Three proposed lower bounds for masses 1, 1 and 4 and charges −1, −1/2 and 3

In the 3D continuum (ħ = 1), three particles with masses 1, 1 and 4 and charges −1, −1/2 and 3 have
H = p₁²/2 + p₂²/2 + p₃²/8 + 1/(2r₁₂) − 3/r₁₃ − 3/(2r₂₃).
E is the bottom of the spectrum at zero total momentum, with no exchange symmetry imposed.
Test these claims.
(a) With reduced masses 0.8 and 0.8, the cross term p₁·p₂ vanishes for s orbitals and the repulsion is positive, so E ≥ −3.6 − 0.9.
(b) With reduced masses the bare state is exp(−2.4r₁₃ − 1.2r₂₃), where ⟨r₁₂⟩ = 925/648. Bazley's projection gives E ≥ −9/2 + min((1/2)/(925/648), 0.675).
(c) p₃² = (p₁ + p₂)² ≤ 2p₁² + 2p₂² decouples the particles, with masses 2/3 and 2/3. Dropping the repulsion, E ≥ −(2/3)·3²/2 − (2/3)·(3/2)²/2.

Final and intermediate bounds are rounded outwards (lower ones down, upper ones up) unless marked otherwise, with their coefficients rounded in the safe direction and the masses around a fixed centre up. The gap comes from the printed bounds.

1. A trial state. Any state's mean energy bounds E from above. Put r₁₂ = x + y, r₁₃ = x + z, r₂₃ = y + z, with volume r₁₂r₁₃r₂₃ dx dy dz. For the weight exp(−αx − βy − γz), let Π = αβγ. In units of 1/Π³, the overlap (the integral of 1) is 2(α + β + γ)(αβ + αγ + βγ) − 4Π, and the integral of 1/r₁₂ is 2α²β² + (α + β + γ)Π. By parts, ψ = e^(−F) has ⟨p²⟩ = ⟨∇²F⟩/2. Take ψ = exp(−13r₁₃/2 − 5r₂₃/2).
ψ² has (α, β, γ) = (13, 5, 18), Π = 1170 and overlap 2·36·389 − 4·1170 = 23328. 1/r₁₂ gives 2·65² + 42120 = 50570, 1/r₁₃ gives 2·234² + 42120 = 151632 and 1/r₂₃ gives 2·90² + 42120 = 58320.
Then p₁² gives (13/2)·151632 = 985608, p₂² gives (5/2)·58320 = 145800 and p₃² gives (13/2)·151632 + (5/2)·58320 = 1131408. The kinetic energy is (1/2)·985608 + (1/2)·145800 + (1/8)·1131408 = 707130 and the net attraction is −(1/2)·50570 + 3·151632 + (3/2)·58320 = 517091.
Multiplying the exponents by λ gives ⟨H⟩ ≤ 30.3125λ² − 22.1661λ. At λ ≈ 0.3656, E ≤ −22.1661²/(4·30.3125) ≤ −4.0522.

2. A bound that holds. Since p₃² = (p₁ + p₂)² = 0.4p₁² − 2p₂²/3 + (5/3)(0.6p₁ + p₂)², the kinetic energy is at least that of masses 0.910 and 1.2 around a fixed centre. Without 1/(2r₁₂) the ground state is exp(−2.73r₁₃ − 1.8r₂₃), at −4.095 − 1.35 = −5.445, and the next level is 1.0125 higher. The bare ground state has ⟨r₁₂⟩ = 3/5.46 + 3/3.6 − (3·2.73² + 7·2.73·1.8 + 3·1.8²)/(2·4.53³) ≤ 1.026, so by Cauchy–Schwarz 1/(2r₁₂) is at least (1/2)/1.026 times its projector. That lifts this one state and leaves the next level where it is.
E ≥ −5.445 + min((1/2)/1.026, 1.0125) ≥ −4.9577.

3. The claims.
(a) comes to −4.5, which the bounds here don't decide. The argument fails. The term (1/4)p₁·p₂ takes both signs, and a correlated state can make it negative.
(b) comes to about −4.1497, which the bounds here don't decide. The argument fails. That state isn't an eigenfunction without repulsion. The term (1/4)p₁·p₂ takes both signs, and a correlated state can make it negative.
(c) comes to −3.75, and is false: the trial state lies at least 0.3022 below it. That raises the kinetic energy, where a lower bound has to lower it.

Result: −4.9577 ≤ E ≤ −4.0522. The gap is 22.3% of the trial state's total binding, 4.0522.